Testing nine moments of four fermion modes

The c are fermion operators, and n = c†c. Does any state have these means?
  (a) ⟨n₂⟩ = 0.45, ⟨n₃⟩ = 0.15, ⟨n₄⟩ = 0.7, ⟨n₁n₄⟩ = 0.45, ⟨n₂n₃⟩ = 0.05, ⟨c†₁c₄⟩ = 0.15, ⟨c†₂c₃⟩ = 0, ⟨n₂c†₁c₄⟩ = 0.2, ⟨c†₁c†₃c₄c₂⟩ = −0.1
  (b) ⟨n₂⟩ = 0.4, ⟨n₃⟩ = 0.4, ⟨n₄⟩ = 0.8, ⟨n₁n₄⟩ = 0.4, ⟨n₂n₃⟩ = 0, ⟨c†₁c₄⟩ = 0.1, ⟨c†₂c₃⟩ = −0.3, ⟨n₂c†₁c₄⟩ = 0.3, ⟨c†₁c†₃c₄c₂⟩ = 0
  (c) ⟨n₂⟩ = 0.45, ⟨n₃⟩ = 0.5, ⟨n₄⟩ = 0.45, ⟨n₁n₄⟩ = 0.25, ⟨n₂n₃⟩ = 0, ⟨c†₁c₄⟩ = 0.05, ⟨c†₂c₃⟩ = 0.45, ⟨n₂c†₁c₄⟩ = −0.2, ⟨c†₁c†₃c₄c₂⟩ = 0.05
  (d) ⟨n₂⟩ = 0.34, ⟨n₃⟩ = 0.34, ⟨n₄⟩ = 0.66, ⟨n₁n₄⟩ = 0.32, ⟨n₂n₃⟩ = 0, ⟨c†₁c₄⟩ = 0, ⟨c†₂c₃⟩ = 0, ⟨n₂c†₁c₄⟩ = −0.08, ⟨c†₁c†₃c₄c₂⟩ = −0.02

(a) For A = x₁ + x₂·c†₁c₄ + x₃·n₂ + x₄·c†₂c₃ with real x, every state has ⟨A†A⟩ = xᵀMx ≥ 0 (the G condition). Here Mᵢⱼ is the real part of ⟨Oᵢ†Oⱼ⟩, for the operators O in A. The given means are real, so the adjoint of each operator has the same mean:
  M₁₁ = 1; M₁₂ = ⟨c†₁c₄⟩; M₁₃ = ⟨n₂⟩; M₁₄ = ⟨c†₂c₃⟩
  M₂₂ = ⟨n₄⟩ − ⟨n₁n₄⟩; M₂₃ = ⟨n₂c†₁c₄⟩; M₂₄ = −⟨c†₁c†₃c₄c₂⟩
  M₃₃ = ⟨n₂⟩; M₃₄ = ⟨c†₂c₃⟩
  M₄₄ = ⟨n₃⟩ − ⟨n₂n₃⟩
With the given numbers, M = [[1, 0.15, 0.45, 0], [0.15, 0.25, 0.2, 0.1], [0.45, 0.2, 0.45, 0], [0, 0.1, 0, 0.1]]. No principal 2 × 2 minor is negative. Completing squares,
  20xᵀMx = 2(x₂ + x₄)² + (1/3)(3x₁ + 3x₂ + 4x₃)² + (1/33)(15x₁ + 11x₃)² + (112/11)x₁².

No square has a negative coefficient, which proves nothing by itself. But the means are those of 2|1100⟩ + |1010⟩ + 3|1001⟩ − |0110⟩ − 2|0101⟩ + |0011⟩ (created in the order of the modes), of squared norm 20.

(b) With the given numbers, M = [[1, 0.1, 0.4, −0.3], [0.1, 0.4, 0.3, 0], [0.4, 0.3, 0.4, −0.3], [−0.3, 0, −0.3, 0.4]]. Completing squares,
  10xᵀMx = (1/4)(x₁ + 4x₂ + 3x₃)² + (1/4)(−3x₁ − 3x₃ + 4x₄)² + (1/30)(15x₁ + 2x₃)² − (19/30)x₃².

The squared forms are independent, so a negative coefficient makes xᵀMx negative for some x, and no state has these means. For example, A = −3n₂ + 2c†₁c₄ − 2c†₂c₃ demands 9⟨n₂⟩ + 4⟨n₃⟩ + 4⟨n₄⟩ + 12⟨c†₂c₃⟩ − 4⟨n₁n₄⟩ − 4⟨n₂n₃⟩ − 12⟨n₂c†₁c₄⟩ + 8⟨c†₁c†₃c₄c₂⟩ ≥ 0, but 9·0.4 + 4·0.4 + 4·0.8 + 12·(−0.3) − 4·0.4 − 12·0.3 = −0.4.

(c) With the given numbers, M = [[1, 0.05, 0.45, 0.45], [0.05, 0.2, −0.2, −0.05], [0.45, −0.2, 0.45, 0.45], [0.45, −0.05, 0.45, 0.5]]. Completing squares,
  20xᵀMx = (1/4)(x₁ + 4x₂ − 4x₃ − x₄)² + (1/5)(10x₁ + 5x₃ + 8x₄)² − (1/4)(x₁ + 27x₄)² + (896/5)x₄².

No state has these means: A = n₂ + c†₁c₄ − c†₂c₃ demands ⟨n₂⟩ + ⟨n₃⟩ + ⟨n₄⟩ − 2⟨c†₂c₃⟩ − ⟨n₁n₄⟩ − ⟨n₂n₃⟩ + 2⟨n₂c†₁c₄⟩ + 2⟨c†₁c†₃c₄c₂⟩ ≥ 0, but 0.45 + 0.5 + 0.45 − 2·0.45 − 0.25 + 2·(−0.2) + 2·0.05 = −0.05.

(d) With the given numbers, M = [[1, 0, 0.34, 0], [0, 0.34, −0.08, 0.02], [0.34, −0.08, 0.34, 0], [0, 0.02, 0, 0.34]]. Completing squares,
  50xᵀMx = (1/17)(x₂ + 17x₄)² + (1/50)(50x₁ + 17x₃)² + (1/306)(72x₂ − 17x₃)² + (2312/225)x₃².

The means pass, and are those of 4|1100⟩ − |1010⟩ + 4|1001⟩ + |0101⟩ + 4|0011⟩, of squared norm 50.